Building the Kantorovich potential of five dipoles on 9 sites of a triangular lattice

A finite lattice model has five dipoles, at most one per site. Along two unit vectors at 60°, the sites are A (3,0), B (2,1), C (3,1), D (1,2), E (2,2), F (3,2), G (0,3), H (1,3), J (2,3):

     A
    B C
   D E F
  G H J

The dipolar pair energy 400/r³ is rounded to w = 400, 77, 50, 22, 15 at squared distances r² = 1, 3, 4, 7, 9. The mean occupations are ρ = A 0.2, B 0.2, C 0.9, D 0.3, E 0.8, F 0.7, G 0.4, H 0.6, J 0.9. A plan is a mixture of configurations (lists of occupied sites) with these means, and V is the least mean repulsion of any plan. No quantum state with these occupations has less.

The pair energies are
    B   C   D   E   F   G   H   J
A 400 400  50  77  50  15  22  22
B     400 400 400  77  50  77  50
C          77 400 400  22  50  77
D             400  50 400 400  77
E                 400  77 400 400
F                      22  77 400
G                         400  50
H                             400

Given any potential u on the sites, call a configuration's repulsion minus its sum of u its net energy. If c is the lowest of the 126 net energies, averaging gives V ≥ c + Σ u_i ρ_i. Start from the Fermi–Amaldi potential, 4/5 of Σ_{j≠i} w_ij ρ_j, rounded: u = A 472, B 836, C 713, D 787, E 1189, F 908, G 412, H 863, J 773. The lowest is AEFGH, with c = 1540 − 472 − 1189 − 908 − 412 − 863 = −2304, so V ≥ −2304 + 4104.5 = 1800.5.

If every lowest configuration has at most k dipoles in a set S, but ρ(S) > k, raising u on S by δ gains δ(ρ(S) − k), until a fuller configuration ties. Each step scans many sets for an S with a large gain. It lists the configurations that are lowest, then one that ties with them soonest and its present net energy. A site written twice counts double, and is raised by 2δ.
1. S = CEHJ has ρ = 3.2 but gets 2 from AEFGH. BCFHJ has 3 there, at 2008 − 836 − 713 − 908 − 863 − 773 = −2085, so δ = 219. Now u = (472, 836, 932, 787, 1408, 908, 412, 1082, 992), c = −2742, V ≥ 2063.3.
2. S = CEFJ has ρ = 3.3 but gets at most 3 from AEFGH, BCFHJ. CEFGJ has 4 there, at 2248 − 932 − 1408 − 908 − 412 − 992 = −2404, so δ = 338. Now u = (472, 836, 1270, 787, 1746, 1246, 412, 1082, 1330), c = −3756, V ≥ 2164.7.
3. S = ADEH has ρ = 1.9 but gets 1 from BCFHJ, CEFGJ. CDFHJ has 2 there, at 2008 − 1270 − 787 − 1246 − 1082 − 1330 = −3707, so δ = 49. Now u = (521, 836, 1270, 836, 1795, 1246, 412, 1131, 1330), c = −3805, V ≥ 2208.8.
4. S = BDEGH has ρ = 2.3 but gets 2 from BCFHJ, CDFHJ, CEFGJ. BCEGJ has 3 there, at 1926 − 836 − 1270 − 1795 − 412 − 1330 = −3717, so δ = 88. Now u = (521, 924, 1270, 924, 1883, 1246, 500, 1219, 1330), c = −3981, V ≥ 2235.2.
5. S = ABCDEFGH has ρ = 4.1 but gets 4 from BCEGJ, BCFHJ, CDFHJ, CEFGJ. CDEFH has 5 there, at 2654 − 1270 − 924 − 1883 − 1246 − 1219 = −3888, so δ = 93. Now u = (614, 1017, 1363, 1017, 1976, 1339, 593, 1312, 1330), c = −4353, V ≥ 2244.5.
6. S = EHJ has ρ = 2.3 but gets 2 from BCEGJ, BCFHJ, CDEFH, CDFHJ, CEFGJ. ACEHJ has 3 there, at 2248 − 614 − 1363 − 1976 − 1312 − 1330 = −4347, so δ = 6. Now u = (614, 1017, 1363, 1017, 1982, 1339, 593, 1318, 1336), c = −4365, V ≥ 2246.3.
7. S = ABDEFGHJ has ρ = 4.1 but gets 4 from ACEHJ, BCEGJ, BCFHJ, CDEFH, CDFHJ, CEFGJ. ADEFJ has 5 there, at 1926 − 614 − 1017 − 1982 − 1339 − 1336 = −4362, so δ = 3. Now u = (617, 1020, 1363, 1020, 1985, 1342, 596, 1321, 1339), c = −4377, V ≥ 2246.6.
8. S = ABDEFGGHHJ has ρ = 5.1 but gets 5 from ACEHJ, ADEFJ, BCEGJ, BCFHJ, CDEFH, CDFHJ, CEFGJ. AEFGJ has 6 there, at 1513 − 617 − 1985 − 1342 − 596 − 1339 = −4366, so δ = 11. Now u = (628, 1031, 1363, 1031, 1996, 1353, 618, 1343, 1350), c = −4432, V ≥ 2247.7.
9. S = BDEEFGHHJJ has ρ = 6.2 but gets 6 from ACEHJ, ADEFJ, AEFGJ, BCEGJ, BCFHJ, CDEFH, CDFHJ, CEFGJ. BCEHJ has 7 there, at 2654 − 1031 − 1363 − 1996 − 1343 − 1350 = −4429, so δ = 3. Now u = (628, 1034, 1363, 1034, 2002, 1356, 621, 1349, 1356), c = −4450, V ≥ 2248.3.

The lowest configurations can now be mixed into ρ, and such a plan attains the bound:
probability | configuration | repulsion | sum of u
0.3 | CEFGJ | 400 + 400 + 22 + 77 + 400 + 77 + 400 + 22 + 400 + 50 = 2248 | 6698
0.2 | BCEHJ | 400 + 400 + 77 + 50 + 400 + 50 + 77 + 400 + 400 + 400 = 2654 | 7104
0.2 | CDFHJ | 77 + 400 + 50 + 77 + 50 + 400 + 77 + 77 + 400 + 400 = 2008 | 6458
0.1 | ACEHJ | 400 + 77 + 22 + 22 + 400 + 50 + 77 + 400 + 400 + 400 = 2248 | 6698
0.1 | AEFGJ | 77 + 50 + 15 + 22 + 400 + 77 + 400 + 22 + 400 + 50 = 1513 | 5963
0.1 | CDEFH | 77 + 400 + 400 + 50 + 400 + 50 + 400 + 400 + 400 + 77 = 2654 | 7104
Hence V = 0.3·2248 + 0.2·2654 + 0.2·2008 + 0.1·2248 + 0.1·1513 + 0.1·2654 = 2248.3, which is 317.35 below the mean field, Σ_{i<j} w_ij ρ_i ρ_j = 2565.65. Relative to that 317.35, the gap was 141% initially, 26% after step 2, 1.2% after step 5, 0.54% after step 7 and 0.19% after step 8.

An error in the potential leaves the bound valid, at this price:
change | a lowest configuration | change in c | change in Σ u_i ρ_i | loss
u_C + 5 | ACEHJ | −5 | 4.5 | 0.5
u_C − 5 | ADEFJ | 0 | −4.5 | 4.5
u_E + 5 | ACEHJ | −5 | 4 | 1
u_E − 5 | BCFHJ | 0 | −4 | 4
u_H + 5 | ACEHJ | −5 | 3 | 2
u_H − 5 | ADEFJ | 0 | −3 | 3
u_D + 5 | ADEFJ | −5 | 1.5 | 3.5
u_D − 5 | ACEHJ | 0 | −1.5 | 1.5